Classical Heisenberg spins on the chain, with J₁, J₂ and J₄

The infinite chain has a site at every integer x, and R is the distance between two sites. Each site has a classical unit vector S in three dimensions, and H = Σ J Sᵢ·Sⱼ, counting each pair once, with couplings labelled by symmetry class.

class | R² | example | pairs per site
1 | 1 | 0 to 1 | 1
2 | 4 | 0 to 2 | 1
4 | 16 | −3 to 1 | 1

Bound the ground-state energy per site, E₀, for (J₁, J₂, J₄) = (10, 5, −8), (−8, −7, 3), (−5, 1, −1) and (12, 7, −2).

Decimal bounds are rounded outwards (lower ones down, upper ones up). The field that saturates the spins is rounded up, and gaps come from the printed bounds.

The Luttinger–Tisza method relaxes |S| = 1 on every site to ⟨|S|²⟩ = 1 on average. The energy is then a quadratic form in Fourier modes, so E₀ ≥ min λ(k), where λ is Λ = ½ Σ J e^(ik·r), summed over the separations r. Here k·r = ux.
Λ = J₁ cos u + J₂ cos 2u + J₄ cos 4u

Symmetric points of the zone give:
k₁ = 0°: J₁ + J₂ + J₄
k₂ = 180°: J₂ + J₄ − J₁

For (10, 5, −8), in terms of each class's mean C = ⟨Sᵢ·Sⱼ⟩, the energy per site is E = 10C₁ + 5C₂ − 8C₄ ≥ −23. A squared sum of the spins a, b, c, … of a cluster is never negative, and averaging it over the cluster's symmetry images constrains these means. Brackets give the classes of its pairs. Elaborate squares can do better than simple ones, but are listed only where they match the best bound from λ.
On the straight row a at 0, b at 1, c at 2 [ab, bc in class 1; ac in 2], L₁ = ⟨|a + b + c|²⟩ = 3 + 4C₁ + 2C₂ ≥ 0. So E + 31/2 = (5/2)L₁ + 8(1 − C₄) ≥ 0.
In floating point, λ = 7, −13 at the symmetric points. Along k = q, with t = cos q, λ = −64t⁴ + 74t² + 10t − 13, which is least at t = −0.0681. The least found is −13.3392, at k = 93.9°. A grid of N steps along each reciprocal period misses at most B(2π/N)²/8, where B sums bounds on Λ's second derivatives in those phases. With B = 158, the grids N = 8, 64, 8192 (refined only where needed, in interval arithmetic) have the least λ = −13, −13.2751, −13.3392, and so prove E₀ ≥ −25.2, −13.47, −13.3393.
Coplanar spins at azimuth k·r on the site at r, with k = 93.9°, all at polar angle 90° (as whenever none is given), have C = (−0.0680, −0.9907, 0.9632) and E ≤ −13.3391. So −13.3393 ≤ E₀ ≤ −13.3391. Relative to the size of the upper bound, the gaps were 72% (bonds), 16% (squares) and 0.0015% (Luttinger–Tisza, all from the grid and rounding). The lower bound used only ⟨|S|²⟩ = 1, so it holds for every mode. The uniform mode has eigenvalue 7, so at magnetization M, E ≥ −13.3393 + 20.3393M², and a field h ≥ 40.68, which adds −hM, saturates the spins.

For (−8, −7, 3), E = −8C₁ − 7C₂ + 3C₄ ≥ −18.
On the sites of L₁, ⟨|2b − a − c|²⟩ = 6 − 8C₁ + 2C₂, so L₂ = 3 − 4C₁ + C₂ ≥ 0.
On the straight row a at −2, b at 0, c at 2 [ab, bc in 2; ac in 4], ⟨|2b − a − c|²⟩ = 6 − 8C₂ + 2C₄, so L₃ = 3 − 4C₂ + C₄ ≥ 0.
On the sites of L₃, L₄ = ⟨|a − b + c|²⟩ = 3 − 4C₂ + 2C₄ ≥ 0. So E + 51/4 = 2L₂ + (3/2)L₃ + (3/4)L₄ ≥ 0.
Here λ = −12, 4 at the symmetric points. Along k = q, with t = cos q, λ = 24t⁴ − 38t² − 8t + 10, which is least at t = 0.9383. The least found is −12.3591, at k = 20.2°. With B = 84, the grids N = 8, 64, 8192 have the least λ = −12, −12.34078, −12.35907, and so prove E₀ ≥ −18.5, −12.442, −12.3591.
Coplanar spins with k = 20.2° have C = (0.93849, 0.76154, 0.15988) and E ≤ −12.3590. So −12.3591 ≤ E₀ ≤ −12.3590. The gaps were 46% (bonds), 3.2% (squares) and 0.00081% (Luttinger–Tisza, all from the grid and rounding).

For (−5, 1, −1), E = −5C₁ + C₂ − C₄ ≥ −7. Better, E + 5 = L₂ + (1 − C₁) + (1 − C₄) ≥ 0.
Here λ = −5, 5 at the symmetric points. The least found is −5, at k₁.
Collinear spins with k = 0° have C = (1, 1, 1) and E = −5. So E₀ = −5. The gaps were 40% (bonds) and 0 (squares).

For (12, 7, −2), E = 12C₁ + 7C₂ − 2C₄ ≥ −21. Better, E + 12 = 3L₁ + (1 + C₂) + 2(1 − C₄) ≥ 0.
Here λ = 17, −7 at the symmetric points. Along k = q, with t = cos q, λ = −16t⁴ + 30t² + 12t − 9, which is least at t = −0.2099. The least found is −10.2281, at k = 102.1°. With B = 72, the grids N = 8, 64, 8192 have the least λ = −9, −10.2225, −10.2281, and so prove E₀ ≥ −14.6, −10.310, −10.2282.
Coplanar spins with k = 102.1° have C = (−0.20962, −0.91212, 0.66393) and E ≤ −10.2281. So −10.2282 ≤ E₀ ≤ −10.2281. The gaps were 105% (bonds), 17% (squares) and 0.00098% (Luttinger–Tisza, all from the grid and rounding).